Concavity between exact solutions for a sextic potential in three dimensions

(a) A particle in three dimensions has H = −∇² + V with V = r⁶ + 2r⁴ − 12r² (ħ²/2m = 1). E₀ is its lowest energy with angular momentum ℓ = 1. Enclose E₀ using nearby potentials whose lowest states are known in closed form.
(b) As in (a), with V = 9r⁶/4 + 3r⁴ − 37r²/2.

Bounds, including those on roots, are rounded outwards (lower ones down, upper ones up). Gaps and percentages come from the rounded numbers as printed.

(a) Writing ψ = rYf(r), with Y a spherical harmonic, makes f a radial function in 5 dimensions, with ∇²f = f″ + 4f′/r and weight r⁴.

Let λ be the coefficient of r² in V, here −12. The lowest level E(λ) is a minimum of linear functions, so it is concave. With φ = e^(−r⁴/4 − r²/2),
  Hφ = [(λ + 6)r² + 5]φ
  H(r²φ) = [(λ + 10)r⁴ + 9r² − 10]φ
  H(r⁴φ) = [(λ + 14)r⁶ + 13r⁴ − 28r²]φ
  H(r⁶φ) = [(λ + 18)r⁸ + 17r⁶ − 54r⁴]φ
At λ = −4N − 6, H keeps polynomials of degree N in r², times φ. The N + 1 eigenfunctions so found have at most N nodes, so they are the lowest.

N = 0, λ = −6: E = 5.

N = 1, λ = −10: the matrix [[5, −10], [−4, 9]] has the characteristic polynomial E² − 14E + 5, with lowest root 7 − 2√11, between 0.3667 and 0.3668.

N = 2, λ = −14: the matrix [[5, −10, 0], [−8, 9, −28], [0, −4, 13]] has the characteristic polynomial E³ − 27E² + 35E + 1015, with lowest root between −5.1041 and −5.104.

N = 3, λ = −18: the matrix [[5, −10, 0, 0], [−12, 9, −28, 0], [0, −8, 13, −54], [0, 0, −4, 17]] has the characteristic polynomial E⁴ − 44E³ + 126E² + 7108E − 19415, with lowest root between −11.5044 and −11.5043.

The chord from N = 1 to 2 lies under the curve, so E₀ ≥ (1/2)(0.3667) + (1/2)(−5.1041) ≥ −2.3687. The chord from N = 3 to 2, continued, lies over it: E₀ ≤ (3/2)(−5.104) − (1/2)(−11.5044) ≤ −1.9038. The chord from N = 0 to 1, continued, lies over it: E₀ ≤ (3/2)(0.3668) − (1/2)(5) ≤ −1.9498.

A rough trial state does no better. Take f = φ = r³ e^(−2r²), so that f′/φ = 3/r − 4r. Averaging over the normalized φ², ⟨rⁿ⁺²⟩/⟨rⁿ⟩ = (n + 11)/8, so ⟨1/r²⟩ = 8/9, ⟨r²⟩ = 11/8, ⟨r⁴⟩ = 143/64 and ⟨r⁶⟩ = 2145/512. Then
  kinetic = ⟨16r² − 24 + 9/r²⟩ = 22 − 24 + 8 = 6
  potential = ⟨r⁶ + 2r⁴ − 12r²⟩ = 2145/512 + 143/32 − 33/2 = −4015/512
and E₀ ≤ 6 − 4015/512 = −943/512 < −1.8417.

So −2.3687 ≤ E₀ ≤ −1.9498, a gap of 5.3% of the height above the bottom of the well (7.89). Numerically (uncertified) E₀ ≈ −2.25674. On the same scale the lower bound misses it by 1.4%, and the upper bounds −1.9038, −1.9498 and −1.8417 by 4.5%, 3.9% and 5.3%.

(b) Let λ be the coefficient of r² in V, here −37/2. With φ = e^(−3r⁴/8 − r²/2),
  Hφ = [(λ + 19/2)r² + 5]φ
  H(r²φ) = [(λ + 31/2)r⁴ + 9r² − 10]φ
  H(r⁴φ) = [(λ + 43/2)r⁶ + 13r⁴ − 28r²]φ
  H(r⁶φ) = [(λ + 55/2)r⁸ + 17r⁶ − 54r⁴]φ
At λ = −6N − 19/2, H keeps polynomials of degree N in r², times φ.

N = 0, λ = −19/2: E = 5.

N = 1, λ = −31/2: the matrix [[5, −10], [−6, 9]] has the characteristic polynomial (E + 1)(E − 15), with lowest root −1.

N = 2, λ = −43/2: the matrix [[5, −10, 0], [−12, 9, −28], [0, −6, 13]] has the characteristic polynomial E³ − 27E² − 61E + 1815, with lowest root between −8.1108 and −8.1107.

N = 3, λ = −55/2: the matrix [[5, −10, 0, 0], [−18, 9, −28, 0], [0, −12, 13, −54], [0, 0, −6, 17]] has the characteristic polynomial E⁴ − 44E³ − 154E² + 12884E − 14655, with lowest root between −16.427 and −16.4269.

The chord from N = 1 to 2 lies under the curve, so E₀ ≥ (1/2)(−1) + (1/2)(−8.1108) ≥ −4.5554. The chord from N = 3 to 2, continued, lies over it: E₀ ≤ (3/2)(−8.1107) − (1/2)(−16.427) ≤ −3.9525. The chord from N = 0 to 1, continued, lies over it: E₀ ≤ (3/2)(−1) − (1/2)(5) ≤ −4.

A rough trial state does no better. Take f = φ = r³ e^(−5r²/2), so that f′/φ = 3/r − 5r. Averaging over the normalized φ², ⟨rⁿ⁺²⟩/⟨rⁿ⟩ = (n + 11)/10, so ⟨1/r²⟩ = 10/9, ⟨r²⟩ = 11/10, ⟨r⁴⟩ = 143/100 and ⟨r⁶⟩ = 429/200. Then
  kinetic = ⟨25r² − 30 + 9/r²⟩ = 55/2 − 30 + 10 = 15/2
  potential = ⟨9r⁶/4 + 3r⁴ − 37r²/2⟩ = 3861/800 + 429/100 − 407/20 = −8987/800
and E₀ ≤ 15/2 − 8987/800 = −2987/800 < −3.7337.

So −4.5554 ≤ E₀ ≤ −4.0000, a gap of 5.8% of the height above the bottom of the well (9.64). Numerically (uncertified) E₀ ≈ −4.40848. On the same scale the lower bound misses it by 1.5%, and the upper bounds −3.9525, −4.0000 and −3.7337 by 4.7%, 4.2% and 7.0%.